Is there a gap in a weighted Motzkin chain?

Each site of an infinite chain has the states |0⟩, |u⟩, |d⟩, and H = Σhᵢ, where hᵢ acts on 2 consecutive sites as P₁ + P₂ + P₃ + P₄, with orthogonal projectors on
P₁: |0u⟩ − 3|u0⟩
P₂: |d0⟩ − 4|0d⟩
P₃: |00⟩ − 4|ud⟩
P₄: |du⟩
Bound Δ, the infimum of the positive spectrum over all finite defects and domain walls between zero-energy states.

All bounds are rounded outwards (lower ones down, upper ones up). The percentage width comes from the printed bounds, as does the percentage after “at least”, which is rounded down.

The moves conserve the count N(u) − N(d). Up to period 3, the repeating patterns on which no term acts are u and d.

Upper bounds. H maps a finite defect in such patterns only to other shapes and positions of it, and any positive level among these is at least Δ (z is the Bloch phase per step, tried at ±1). A search of hundreds of defects for low levels gave these examples:
- …ddd uuu… cannot move. On it H = 1.
- …ddd 0 ddd… only hops, in steps of 1. On it 17H = 17 − 4z − 4z⁻¹. At z = 1 this is 9/17.
- …uuu 0 uuu… only hops, in steps of 1. On it 10H = 10 − 3z − 3z⁻¹. At z = 1 this is 2/5.
- …ddd 00 uuu… reaches more than 1000 shapes. Keeping 3, 10, 40, 200, 1000 of them, always adding the narrowest neighbour (widths up to 3, 4, 6, 13, 27), and minimizing ⟨H²⟩/⟨H⟩, which ignores zero modes, gives Δ ≤ 0.801, 0.193, 0.0451, 0.0446, 0.0446.

On 3 sites, h₁+h₂ splits the strings on which it acts into connected classes:
000 0ud u0d ud0: [[20,−40,0,−40], [−40,177,−51,0], [0,−51,313,−40], [−40,0,−40,170]]/170, eigenvalues 0.000163, 0.982, 1.02, 2.00
00u 0u0 u00 uud udu: [[27,−51,0,0,−40], [−51,170,−51,0,0], [0,−51,163,−40,0], [0,0,−40,160,0], [−40,0,0,0,330]]/170, eigenvalues 0.0265, 0.623, 1, 1.38, …
00d 0d0 udd d00 dud: [[17,−4,−4,0,0], [−4,17,0,−4,0], [−4,0,16,0,0], [0,−4,0,2,−4], [0,0,0,−4,33]]/17, eigenvalues 0.0280, 0.668, 1, 1.33, …
0uu u0u uu0: [[1,−3,0], [−3,10,−3], [0,−3,9]]/10, eigenvalues 0, 7/10, 13/10
0du d0u du0: [[330,−40,0], [−40,27,−51], [0,−51,323]]/170, characteristic polynomial (x − 2)(85x² − 170x + 13), eigenvalues (85 − 6√170)/85, (85 + 6√170)/85, 2
0dd d0d dd0: [[16,−4,0], [−4,17,−4], [0,−4,1]]/17, eigenvalues 0, 13/17, 21/17
duu (and 1 more with this spectrum): 1

Lower bounds. Let εₘ be the least nonzero level of m consecutive terms with open ends. Terms more than 1 apart commute, so their products are ≥ 0, and ‖h‖ ≤ 1. Squaring the block and adding its translates, as Knabe did, then gives Δ ≥ (mεₘ − 1)/(m − 1), which no length below makes positive. More flexibly, a semidefinite program makes Σᵢⱼhᵢhⱼ/(m − |i − j|) − γΣhᵢ/m + Y⊗1 − 1⊗Y ≥ 0 on the block, where Y acts on the excited states of m − 1 terms, within each class of strings that they connect. Over all translates Y cancels and only distant products are missing, so H² ≥ γH and Δ ≥ γ.
m | largest matrix | εₘ ≥ | in the class of | unknowns in Y | γ | seconds
2 | 5 | 0.000162 | 000 | 4 | fails (≈ −0.95) | 0.02
3 | 12 | 0.00241 | 0000 | 54 | fails (≈ −0.049) | 0.03
4 | 30 | 0.00475 | 00000 | 371 | 0.00819 | 0.2
5 | 76 | 0.00698 | 000000 | 2625 | 0.0190 | 5
6 | 196 | 0.00919 | 0000000 | – | not run | 0.2

What mattered at m = 4. Each version of that inequality is limited by a worst block state (uncertified), whose products at distance 0, 1, … add up to about the best γ, in units of its energy. With Y = 0 it has 49, 50, 1, ≈0% of its energy on successive terms, whereas Y forces equal shares.
version | % of its energy in the leading parts of h | products by distance | γ
Y = 0 | P₃: 50, P₄: 50, the rest: <1 | 1.000, −1.298, ≈0, ≈0 | none
no products beyond distance 1 | P₄: 47, P₃: 43, P₁: 6, P₂: 4 | 1.000, −1.367 | none
full | P₄: 56, P₃: 35, P₁: 6, P₂: 3 | 1.0000, −1.2761, 0.2764, 0.0078 | 0.00819

So 0.0190 ≤ Δ ≤ 0.0446, a width of 57% of the upper bound. The level ε₆ ≤ 0.00920, with 4, 20, 26, 25, 20, 5% of its energy on successive terms, lies at least 51% below Δ: the ends put it inside the bulk gap.